Two-electron density-matrix bounds for oxamide (C₂H₄N₂O₂), (12e, 12o)

The model geometry is planar C2h, with these bond lengths in Å: C1–N1, C2–N2 1.34; C1–O1, C2–O2 1.21; C1–C2 1.54; N1–H1, N2–H4 1.01; N1–H2, N2–H3 1.01. Angles: C2–C1–N1 112°, O1–C1–N1 126°, H1–N1–C1 117°, H2–N1–C1 122°. Dihedrals: N2–C2–C1–N1 180°, C2–C1–N1–H1 0°. H is the Coulomb Hamiltonian of 12 electrons in the 12 natural orbitals of a ¹Ag CASSCF/cc-pVDZ solution, with 17 inner orbitals (8 ag, 1 bg, 1 au, 7 bu) kept full. This finite model is defined by its integrals in double precision, and its lower bounds say nothing about the continuum.

Orbitals (C2h labels; main atomic weights):
1 (bu): σ(C–N); N 2p 39%, C 2p 26%, N 2s 17%
2 (ag): σ(C–N); N 2p 38%, C 2p 29%, N 2s 22%
3 (bu): σ(N1–H2, N2–H3); N 2p 51%, H2/H3 1s 35%
4 (ag): σ(N1–H2, N2–H3); N 2p 54%, H2/H3 1s 35%
5 (au): π(C–O, C–C); O 2p 66%, C 2p 24%
6 (bg): mixed π; O 2p 77%, C 2p 18%
7 (au): π*(C–N, C–O); C 2p 50%, O 2p 32%
8 (bg): π*(C–O, C–C); C 2p 59%, O 2p 21%, non-valence 13%
9 (ag): σ*(N1–H2, N2–H3); H2/H3 1s 58%, N 2p 24%
10 (bu): σ*(N1–H2, N2–H3); H2/H3 1s 58%, N 2p 21%
11 (bu): σ*(C–N, C–C); N 2p 32%, C 2s 25%, C 2p 25%
12 (ag): σ*(C–N); C 2p 32%, N 2p 25%, C 2s 21%

The determinant Φ with occupations |222222000000⟩ lies at −336.7554 hartree. E is H's lowest singlet eigenvalue, in millihartree (mEh) from there, and −E will be called the correlation energy. How closely does each positivity condition bound E, and what does it forbid?

Energy bounds are rounded outwards (lower ones down, upper ones up). The gaps and percentages that follow come from the printed numbers, and are rounded down where marked ≥.

⟨H⟩ is linear in the one- and two-electron density matrices (the moments), so its minimum under conditions that every state obeys is a lower bound, here certified in interval arithmetic. The minimizing moments are called the optimum. With annihilators a, occupations n = a†a and their total N, ⟨B†B⟩ ≥ 0 for any linear combination B of monomials aa (D), a†a† (Q) or a†a (G). For aaa (T1) or a†aa (T2), the three-electron terms cancel in ⟨B†B + BB†⟩ ≥ 0. The moments are spin-invariant, and obey the sum rules ⟨X(N − 12)⟩ = ⟨XS_z⟩ = 0 for X = 1 or a†a. So the 12 electrons form 21 singlet and 45 triplet pairs, as do the 12 holes. The 1,446 distinct moments fill blocks of these sizes.
operators | Ag | Bg | Au | Bu
D, Q, spin 0 | 26 | 16 | 16 | 20
D, Q, spin 1 | 14 | 16 | 16 | 20
G, spin 0 | 40 | 32 | 32 | 40
G, spin 1 | 40 | 32 | 32 | 40
T1, spin 1/2 | 148 | 138 | 138 | 148
T1, spin 3/2 | 52 | 58 | 58 | 52
T2, spin 1/2 | 448 | 416 | 416 | 448
T2, spin 3/2 | 200 | 196 | 196 | 200

H couples Φ by V = 165 mEh to a function with occupations |222211110000⟩ that lies Δ = 1552 above it, so those two alone reach about Δ/2 − √(V² + Δ²/4) = −17. Full CI (57,008 ¹Ag functions) gives a state Ψ with the leading weights |222222000000⟩ 0.921, |222211110000⟩ 0.023, |222220200000⟩ 0.0098, |222202200000⟩ 0.0082, |221122001100⟩ 0.0062, |222220020000⟩ 0.0040 and occupations 1.989, 1.987, 1.983, 1.982, 1.950, 1.946, 0.063, 0.041, 0.017, 0.017, 0.013, 0.011. Ψ proves E ≤ −127.4693 and is numerically exact, so a lower bound's gap to that is its own slack. Among cheaper upper bounds, CISD (193 functions) gives −120.0, CISDT (1,523 functions) gives −120.1 and CISDTQ (7,174 functions) gives −127.275.

In the ladder, Pauli caps each spin orbital at one electron. An eigenvalue is the least value of a condition's mean square over B with coefficients of norm 1, and the last column has those below −10⁻⁵ of the next two conditions, at each optimum.
conditions | E ≥ | gap | gap over −E | seconds | eigenvalues
D | −14802 | 14674.5307 | 11512% | 1.2 | Q −5.0, G −30
D+Pauli | −9157 | 9029.5307 | 7084% | 1.6 | Q −1.0, G −10
DQ | −3230 | 3102.5307 | 2434% | 1.3 | G −5.0, T1 −0.50
DG | −134.50 | 7.0307 | 5.5% | 1.7 | Q −0.018, T1 −0.019
DQG | −132.43 | 4.9607 | 3.9% | 2.5 | T1 −0.0052, T2 −0.013
DQG+T1 | −128.585 | 1.1157 | 0.88% | 5.8 | T2 −0.0021
DQG+T2 | −127.5424 | 0.0731 | 0.057% | 72 | –
DQG+T1+T2 | −127.5424 | 0.0731 | 0.057% | 78 | –

D alone lets orbital 2 [σ(C–N)] hold 4.68 electrons, and Pauli closes 38% of the D gap.

The D+Pauli optimum violates Q, for example on orbitals 2 [σ(C–N)] and 6 [mixed π]. For B = a†₂↑a†₆↓, B†B = (1−n₂↑)(1−n₆↓) = 1 − n₂↑ − n₆↓ + n₂↑n₆↓ has the rounded mean 0.000 in Ψ, but −0.930 in that optimum. In all, Q closes 66% of the D+Pauli gap. Imposing this inequality alone gives E ≥ −9049, or 1.8% of the gain from Q. All of Q on these 2 orbitals gives E ≥ −8947, or 3.5% of that gain.

The DQ optimum violates G, for example on orbitals 1, 2 [σ(C–N)] and 3, 4 [σ(N1–H2, N2–H3)]. Take B₁ = a†₁↑a₂↑ and B₂ = a†₃↑a₄↑.
rounded mean of | Ψ | DQ
B₁†B₁ = (1−n₁↑)n₂↑ = n₂↑ − n₁↑n₂↑ | 0.006 | −0.099
B₂†B₂ = (1−n₃↑)n₄↑ = n₄↑ − n₃↑n₄↑ | 0.008 | −0.193
B₁†B₂ = a†₂↑a₁↑a†₃↑a₄↑ = a†₂↑a†₃↑a₄↑a₁↑ | 0.000 | −1.360
The last column's −0.193 for B₂ is already impossible, and the cross term makes it worse. For B = B₁ + B₂, ⟨B†B⟩ = −0.099 − 0.193 − 2×1.360 = −3.012, against 0.014 in Ψ. In all, G closes 99.8% of the DQ gap. Imposing this 2×2 block alone gains next to nothing. All of G on these 4 orbitals gains next to nothing.

The DG optimum violates Q, for example on orbitals 2 [σ(C–N)], 6 [mixed π] and 7 [π*(C–N, C–O)]. Take B₁ = a†₇↑a†₇↓, B₂ = a†₆↑a†₆↓ and B₃ = a†₂↑a†₂↓.
rounded mean of | Ψ | DG
B₁†B₁ = (1−n₇↑)(1−n₇↓) = 1 − n₇↑ − n₇↓ + n₇↑n₇↓ | 0.9567 | 0.9563
B₂†B₂ = (1−n₆↑)(1−n₆↓) = 1 − n₆↑ − n₆↓ + n₆↑n₆↓ | 0.0148 | 0.0138
B₃†B₃ = (1−n₂↑)(1−n₂↓) = 1 − n₂↑ − n₂↓ + n₂↑n₂↓ | 0.0025 | 0.0035
B₁†B₂ = a₇↓a₇↑a†₆↑a†₆↓ = a†₆↑a†₆↓a₇↓a₇↑ | −0.0994 | −0.1044
B₁†B₃ = a₇↓a₇↑a†₂↑a†₂↓ = a†₂↑a†₂↓a₇↓a₇↑ | −0.0013 | −0.0072
B₂†B₃ = a₆↓a₆↑a†₂↑a†₂↓ = a†₂↑a†₂↓a₆↓a₆↑ | 0.0003 | −0.0053
For B = B₁ + 6B₂ + 6B₃, the last column gives ⟨B†B⟩ = 0.9563 + 36×0.0138 + 36×0.0035 − 12×0.1044 − 12×0.0072 − 72×0.0053 = −0.1417, against 0.3927 in Ψ. In all, Q closes 29% of the DG gap. Imposing this 3×3 block alone gains next to nothing. All of Q on these 3 orbitals gains next to nothing.

The DQG optimum violates T1, for example on orbitals 5 [π(C–O, C–C)], 6 [mixed π], 7 [π*(C–N, C–O)], 8 [π*(C–O, C–C)] and 11 [σ*(C–N, C–C)]. Take B₁ = a₁₁↑a₈↑a₆↑ and B₂ = a₁₁↑a₇↑a₅↑ (braces are anticommutators).
rounded mean of | Ψ | DQG
{B₁†, B₁} = n₆↑n₈↑n₁₁↑ + (1−n₆↑)(1−n₈↑)(1−n₁₁↑) = 1 − n₆↑ − n₈↑ − n₁₁↑ + n₆↑n₈↑ + n₆↑n₁₁↑ + n₈↑n₁₁↑ | 0.0159 | 0.0180
{B₂†, B₂} = n₅↑n₇↑n₁₁↑ + (1−n₅↑)(1−n₇↑)(1−n₁₁↑) | 0.0095 | 0.0068
{B₁†, B₂} = [n₁₁↑ + (1−n₁₁↑)]a†₆↑a†₈↑a₇↑a₅↑ = a†₆↑a†₈↑a₇↑a₅↑ | 0.0123 | 0.0120
For B = B₁ − 2B₂, the last column gives ⟨B†B + BB†⟩ = 0.0180 + 4×0.0068 − 4×0.0120 = −0.0028, against 0.0047 in Ψ. In all, T1 closes 78% of the DQG gap. Imposing this 2×2 block alone gains next to nothing. All of T1 on these 5 orbitals gives E ≥ −132.32, or 2.9% of the gain from T1.

The DQG optimum violates T2, for example on orbitals 5 [π(C–O, C–C)], 6 [mixed π], 7 [π*(C–N, C–O)], 8 [π*(C–O, C–C)] and 11 [σ*(C–N, C–C)]. Take B₁ = a†₁₁↓a₇↓a₅↑ and B₂ = a†₁₁↓a₈↓a₆↑.
rounded mean of | Ψ | DQG
{B₁†, B₁} = n₅↑n₇↓(1−n₁₁↓) + (1−n₅↑)(1−n₇↓)n₁₁↓ = n₁₁↓ + n₅↑n₇↓ − n₅↑n₁₁↓ − n₇↓n₁₁↓ | 0.0164 | 0.0194
{B₂†, B₂} = n₆↑n₈↓(1−n₁₁↓) + (1−n₆↑)(1−n₈↓)n₁₁↓ | 0.0099 | 0.0066
{B₁†, B₂} = [(1−n₁₁↓) + n₁₁↓]a†₅↑a†₇↓a₈↓a₆↑ = a†₅↑a†₇↓a₈↓a₆↑ | 0.0125 | 0.0126
In the last column the cross term's size exceeds the Cauchy–Schwarz limit √(0.0194×0.0066) = 0.0113. For B = B₁ − 2B₂, ⟨B†B + BB†⟩ = 0.0194 + 4×0.0066 − 4×0.0126 = −0.0046, against 0.0060 in Ψ. In all, T2 closes 99% of the DQG gap. Imposing this 2×2 block alone gains next to nothing. All of T2 on these 5 orbitals gives E ≥ −132.28, or 3.1% of the gain from T2.

T2 closes 93% of the DQG+T1 gap. Its eigenvalue −0.0021 at that optimum belongs to B = 0.35 a†₇↑a₈↑a₅↑ − 0.35 n₇↓a₆↑ − 0.34 n₇↑a₆↑ + 0.32 a†₇↓a₈↓a₅↑ + 0.28 a†₆↓a₅↓a₅↑ + …

The optima's moments, here and above, are uncertified. In this selection, n with no arrow counts both spins, and S is an orbital's spin.
rounded mean of | Ψ | DQG+T1+T2 | DQG+T1 | DQG | DQ
n₁ | 1.989 | 1.989 | 1.989 | 1.987 | 1.000
n₂ | 1.987 | 1.987 | 1.987 | 1.986 | 1.000
n₃ | 1.983 | 1.983 | 1.982 | 1.982 | 1.000
n₄ | 1.982 | 1.982 | 1.982 | 1.982 | 1.000
n₅ | 1.950 | 1.950 | 1.950 | 1.949 | 1.000
n₆ | 1.946 | 1.946 | 1.946 | 1.945 | 1.000
n₇ | 0.063 | 0.063 | 0.063 | 0.065 | 1.000
n₈ | 0.041 | 0.041 | 0.041 | 0.042 | 1.000
n₉, n₁₀ | 0.017 | 0.017 | 0.018 | 0.018 | 1.000
n₁₁ | 0.013 | 0.013 | 0.013 | 0.014 | 1.000
n₁₂ | 0.011 | 0.011 | 0.011 | 0.012 | 1.000
a†₇↑a†₇↓a₆↓a₆↑ | −0.099 | −0.099 | −0.101 | −0.105 | 0.157
a†₇↑a†₇↓a₅↓a₅↑ | −0.091 | −0.091 | −0.091 | −0.091 | −0.263
a†₈↑a†₈↓a₆↓a₆↑ | −0.065 | −0.065 | −0.064 | −0.068 | −0.140
S₅·S₆ | −0.018 | −0.018 | −0.018 | −0.016 | 0.833
S₉·S₁₀ | −0.005 | −0.005 | −0.005 | −0.003 | 0.044

So −127.5424 ≤ E ≤ −127.4693. CISD provably holds at least 120.0/132.43 ≥ 90.6% of the correlation energy by DQG, and 120.0/127.5424 ≥ 94.0% by DQG+T1+T2.